Enclosing the natural occupation numbers of carbon monosulfide

Carbon monosulfide, CS, has a bond of 1.53 Å, with z pointing from C to S. Ĥ is the Coulomb Hamiltonian of 10 electrons (12 more are frozen) in 8 orbitals: 5σ² 6σ² 7σ² 2π⁴ of Hartree–Fock (RHF) in cc-pVTZ, and the 3 virtual combinations closest to the STO-3G space. Its rounded integrals define a finite-basis problem, not the continuum one. Energies are in mEh, with totals counted from E(RHF) = −435.353 Eh. The Fock levels are 5σ −1102 (59% on S), 6σ −691 (67% on S), 7σ −469 (78% on C), 2π −463 (72% on S), 3π 158 (72% on C) and 8σ 597 (52% on S). Percentages are uncertified weights of orbitals on atoms and, below, of vectors in excitations i → a of the RHF determinant (only the largest are listed).

ψ is the lowest of 328 ¹A₁ states (in C₂v), and n₁ ≥ … ≥ n₈ are the eigenvalues of its spin-summed one-electron density matrix. Given sharp floors L under its energy and β under the next level, bound them from the energies E and occupations of trial states φ: configuration interaction truncated by excitation rank. Bounds are rounded outwards. Widths are taken from the printed bounds; other table entries, intermediate steps and diagnostics use unrounded values.

As an exception, sums of occupations come from their rounded bounds. The margin (±) from Weyl's inequality is rounded up.

The second ¹A₁ level (90% 2π → 3π), rounded down, is β = 181. A verified Cholesky factorization of Ĥ − β plus a rank-one term proves that only ψ lies below it (this step needs the whole matrix, and is not timed below). A converged Temple bound gives L ≈ −97.8544. By Eckart, the angle between φ and ψ has sin²θ ≤ (E − L)/(β − L). Half of any orbital's occupation is a probability, sin²α, and no measurement separates two states by more than their angle, so α moves by at most θ. By min–max this holds for each n_k.

CISDT lies 4.4540 above L, so θ ≤ arcsin √(4.4540/278.854) ≈ 0.1268. Its n₆ = 0.0593 has α = 0.1730, so ψ's lies between 2 sin²(0.1730 − θ) and 2 sin²(0.1730 + θ), in [0.004, 0.175]. Its n₅ = 1.9552 has α = 1.4205, so ψ's lies between 2 sin²(1.4205 − θ) and 2 sin²(1.4205 + θ), in [1.850, 1.999]. Weyl's inequality with the trace distance gives only n₆ = 0.0593 ± 0.253, which does not even prove it positive. The last column divides by the uncertified true n₆ = 0.0669.
φ | dimension | ms to find φ | E − L | θ ≤ | true θ (uncertified) | n₅ of φ | of ψ | n₆ of φ | of ψ | width/n₆
RHF | 1 | <0.1 | 97.9 | 0.635 | 0.29 | 2 | [1.298, 2] | 0 | [0, 0.702] | 10
CISD | 44 | 0.2 | 8.40 | 0.175 | 0.069 | 1.9623 | [1.811, 2] | 0.0502 | [0, 0.215] | 3.2
CISDT | 127 | 0.4 | 4.45 | 0.127 | 0.048 | 1.9552 | [1.850, 1.999] | 0.0593 | [0.004, 0.175] | 2.6
CISDTQ | 251 | 2 | 0.491 | 0.0420 | 0.013 | 1.9507 | [1.921, 1.974] | 0.0655 | [0.038, 0.099] | 0.91
CISDTQ5 | 309 | 3 | 0.0223 | 0.00894 | 0.0026 | 1.9494 | [1.943, 1.955] | 0.0668 | [0.060, 0.074] | 0.21

With CISDTQ5's θ ≤ 0.00894:
occupation | φ's natural orbital | in φ | α | in ψ
n₁ | 64% 5σ | 1.9975 | 1.5354 | [1.9960, 1.9986]
n₂ | 47% 6σ | 1.9780 | 1.4658 | [1.9741, 1.9816]
n₃ | 77% 7σ | 1.9662 | 1.4404 | [1.9614, 1.9707]
n₄, n₅ | 100% 2π | 1.9494 | 1.4110 | [1.943, 1.955]
n₆, n₇ | 100% 3π | 0.0668 | 0.1838 | [0.060, 0.074]
n₈ | 100% 8σ | 0.0259 | 0.1141 | [0.0220, 0.0302]

The weak occupations, from n₆ on, add up to [0.142, 0.179], while 10 less the others gives [0.139, 0.183]. Between 0.02 and 1.98, a common rule for choosing active orbitals, lie n₃ to n₈, and n₂ remains undecided. Lowering L by 0.1 would widen n₆ to [0.052, 0.083], by 1 to [0.030, 0.117] and by 10 to [0, 0.264].

Varying C–S, with new orbitals, CISDTQ5 gives:
C–S | E − L | β − L | θ ≤ | n₅ of φ | of ψ | n₆ of φ | of ψ
1.30 Å | 0.0148 | 388 | 0.00617 | 1.9639 (2π) | [1.9605, 1.9672] | 0.0485 (3π) | [0.0448, 0.0525]
1.53 Å | 0.0223 | 279 | 0.00894 | 1.9494 (2π) | [1.943, 1.955] | 0.0668 (3π) | [0.060, 0.074]
1.80 Å | 0.0663 | 182 | 0.0191 | 1.9243 (2π) | [1.909, 1.939] | 0.0953 (3π) | [0.079, 0.113]
2.10 Å | 0.206 | 107 | 0.0439 | 1.8808 (2π) | [1.836, 1.919] | 0.1409 (3π) | [0.099, 0.190]
2.40 Å | 0.112 | 54 | 0.0455 | 1.8016 (2π) | [1.744, 1.853] | 0.2208 (3π) | [0.167, 0.281]

So n₆ rises at each step up to 1.80 Å.